Lower bounds from spin-reflection positivity for a nine-site piece of the triangular lattice in the attractive Hubbard model

The sites, with one orbital each, lie on a triangular grid:

 1   2           3
       4   5   6   7
         8   9

The 12 nearest-neighbour bonds are 1–2, 4–5–6–7, 8–9, 2–4, 3–6, 3–7, 4–8, 5–8, 5–9 and 6–9. The Hamiltonian is H = −t Σ hᵢⱼ + U Σ nᵢ↑nᵢ↓, where hᵢⱼ = Σσ (c†ᵢσ cⱼσ + h.c.) hops along a bond. Here t = 1 and U = −1, so energies are in units of t.

E(N) is the lowest energy of this finite lattice model with N electrons. We certify E(8) and its even neighbours.

Bounds are rounded outwards (lower ones down, upper ones up), unless marked ≈. Differences and percentages come from the printed numbers, and errors marked < are rounded up.

Every multiplet of 8 electrons has a state with four of each spin. Its amplitudes form a 126×126 matrix W, indexed by the up and down occupations a and b. H acts as L(W) = TW + WT + D∘W, where T is the one-body operator for four spinless fermions, ∘ multiplies entries and D(a, b) = −a·b. So D is minus a Gram matrix.

Replacing a Hermitian W by |W| can't raise that term and changes no other, so some lowest state has W₀ ⪰ 0 (Lieb). If W ≻ 0 and L(W) ⪰ eW, then E(8) tr(W₀W) = tr(W₀L(W)) ≥ e tr(W₀W). This matrix form of Barta's bound needs only 126×126 factorizations for 15,876 amplitudes. The one-electron levels are −3.129, −1.880, −1.186, −0.134, 0.626, 1 (twice), 1.830 and 1.874. W = 1 has L(W) = 2T − 4, so the lowest four give e ≈ 2×(−6.329) − 4 = −16.658. The best determinant found gives −14.55254 and a converged Lanczos vector −14.67909. Errors below are measured from the latter, as shares of the correlation energy between the two, 0.12655.

The matrix exp(−βT) is a number-projected BCS state, and multiplying its entries by exp(−gD), a Gutzwiller factor, keeps it positive. With tr W² = 1 and δ = 10⁻⁷ added to the diagonal, the largest e and the Rayleigh quotient bracket E(8) (a dash is below −100):

β | g = 0 | g = 0.05 | g = 0.1 | g = 0.2 | g = 0.3
0.3 | [−15.46, −10.4] | [−15.50, −10.2] | [−15.53, −10.0] | [−15.60, −9.6] | [−15.67, −9.2]
0.5 | [−15.11, −12.5] | [−15.15, −12.3] | [−15.18, −12.2] | [−15.26, −11.8] | [−15.33, −11.4]
0.7 | [−15.24, −13.5] | [−14.95, −13.4] | [−14.98, −13.3] | [−15.06, −13.0] | [−15.14, −12.7]
1.5 | [–, −14.42] | [−35, −14.46] | [−18.4, −14.47] | [−14.79, −14.43] | [−14.87, −14.30]
3 | [–, −14.53] | [−54, −14.597] | [−32, −14.636] | [−27, −14.649] | [−24.6, −14.57]
10 | [–, −14.52] | [–, −14.590] | [–, −14.632] | [–, −14.652] | [–, −14.586]

The best lower bound here, at β = 1.5 and g = 0.2, errs by 88%, and the best upper bound, at β = 10 and g = 0.2, by 21%. The latter state's own lower bound is worse than that of W = 1. Lanczos vectors grown from W = 1 needn't be positive, so δ is tuned for their lower bounds.

steps | least eigenvalue of W | δ | E(8) ≥ | error | E(8) ≤ | error
4 | −0.04 | 0.1 | −15.28 | 475% | −12.939 | >1000%
8 | −0.02 | 0.1 | −14.88 | 159% | −14.548 | 104%
12 | −0.006 | 0.1 | −14.88 | 159% | −14.6746 | 3.5%
16 | −3×10⁻⁴ | 0.003 | −14.90 | 175% | −14.67877 | 0.25%
24 | −10⁻⁵ | 10⁻⁴ | −14.6848 | 4.5% | −14.67909 | <0.008%

After 64 Lanczos steps, W's eigenvalues begin 0.986, 0.103, 0.077, 0.064 and 0.055, and one of the 126 is below 10⁻⁷. With δ = 10⁻⁷ it proves −14.67911 ≤ E(8) ≤ −14.67909, in 0.04 s. Other sectors go the same way.

N | size of W | free electrons | E(N) ≥ | E(N) ≤ | E(N) − E(N − 2)
2 | 9 | −6.258 | −6.4616 | −6.4615 | –
4 | 36 | −10.018 | −10.6169 | −10.6168 | [−4.1554, −4.1552]
6 | 84 | −12.390 | −13.5412 | −13.5411 | [−2.9244, −2.9242]
8 | 126 | −12.658 | −14.6792 | −14.6790 | [−1.1381, −1.1378]
10 | 126 | −11.406 | −14.4716 | −14.4715 | [0.2074, 0.2077]
12 | 84 | −9.406 | −13.8208 | −13.8207 | [0.6507, 0.6509]

So at N = 8 the next pair costs 1.3452 to 1.3458 more than the last, against 1.520 for free electrons.